Quantum Max Cut on a graph with 6 vertices and 10 edges

On 6 qubits, hᵢⱼ = (1 − SWAPᵢⱼ)/2 projects on a singlet. Bound the top eigenvalue λ of Σ hᵢⱼ over the 10 edges 1–2, 1–3, 1–5, 2–3, 2–5, 3–4, 3–6, 4–5, 4–6, 5–6.

Bounds are rounded outwards (lower ones down, upper ones up). Percentages come from the printed bounds, and the share of λ that the matching achieves is rounded down.

Any state's score bounds λ from below. A maximum cut, {1,2,4,6} | {3,5}, misses 1–2, 4–6, and scores 8/2 as a product state. Singlets on the matching 1–2, 3–6, 4–5 leave 1/4 on the other edges, and score 3 + 7/4 = 4.75.

From above, a star of d edges has Σh ≤ (d+1)/2, so the positive parts of 2⟨h⟩ − 1 form a fractional matching. Its dual, yᵢ + yⱼ ≥ 1 with y = 1/2 on every vertex, gives λ ≤ (10 + 3)/2 = 6.5.

Squares of Hermitian operators are nonnegative, and expand by h² = h and {hᵢⱼ, hᵢₖ} = (hᵢⱼ + hᵢₖ − hⱼₖ)/2. Images are under the 16 symmetries generated by (4 6), (3 5), (1 2) and (1 4)(2 6).
  (7 − 3(h₁₃ + h₂₃ + h₃₄ + h₃₆))² = 49 − 19.5(h₁₃ + h₂₃ + h₃₄ + h₃₆) − 4.5(h₁₂ + h₁₄ + h₁₆ + h₂₄ + h₂₆ + h₄₆), weight 4, 2 images
  (3 − 2(h₁₂ + h₁₃ + h₂₃))² = 9 − 6(h₁₂ + h₁₃ + h₂₃), weight 7, 4 images
The weighted sum is ≥ 0, with constant 2×4×49 + 4×7×9 = 644. Dropping non-edges, each coefficient of −h should reach 120:
  1–2, 4–6: 2×4×4.5 + 2×7×6 = 120
  8 edges like 1–3: 4×19.5 + 7×6 = 120
So λ ≤ 644/120 < 5.3667.

Diagonalization certifies 4.99999 ≤ λ ≤ 5.00001. Measured from the lower end, the stars are 30% off and these squares 7.3%. At level k of a hierarchy, a semidefinite program finds the best sum of squares of degree-k polynomials in Paulis or swaps:
  Pauli level 1 (4 moments): λ ≤ 7.0001, 40% off
  swap level 1 (12 moments): λ ≤ 5.1005, 2.0% off
  Pauli level 2 (12 moments): λ ≤ 5.0545, 1.1% off
  swap level 2 (16 moments, 0.1 s): λ ≤ 5.00001, <0.001% off

Uncertified ⟨h⟩ at swap level 1 (in brackets, one of several top eigenstates, symmetrized), for one edge of each symmetry class: 0.26 (0.50) on 1–2, 0.57 (0.50) on 1–3.

Total spin 3 scores 0. For each lower total spin S, the top eigenvalue, and its bound from swap level 1 with ⟨hS²⟩ = S(S+1)⟨h⟩ imposed:
  S = 2, irrep [5,1], dimension 6 − 1 = 5: 3; bound 3.001
  S = 1, irrep [4,2], dimension 15 − 6 = 9: 5; bound 5.001
  S = 0, irrep [3,3], dimension 20 − 15 = 5: 5; bound 5.001
Only S = 0 and 1 have bounds reaching λ.

By the printed squares alone, the matching achieves 4.75/5.3667 ≥ 88.5% of λ.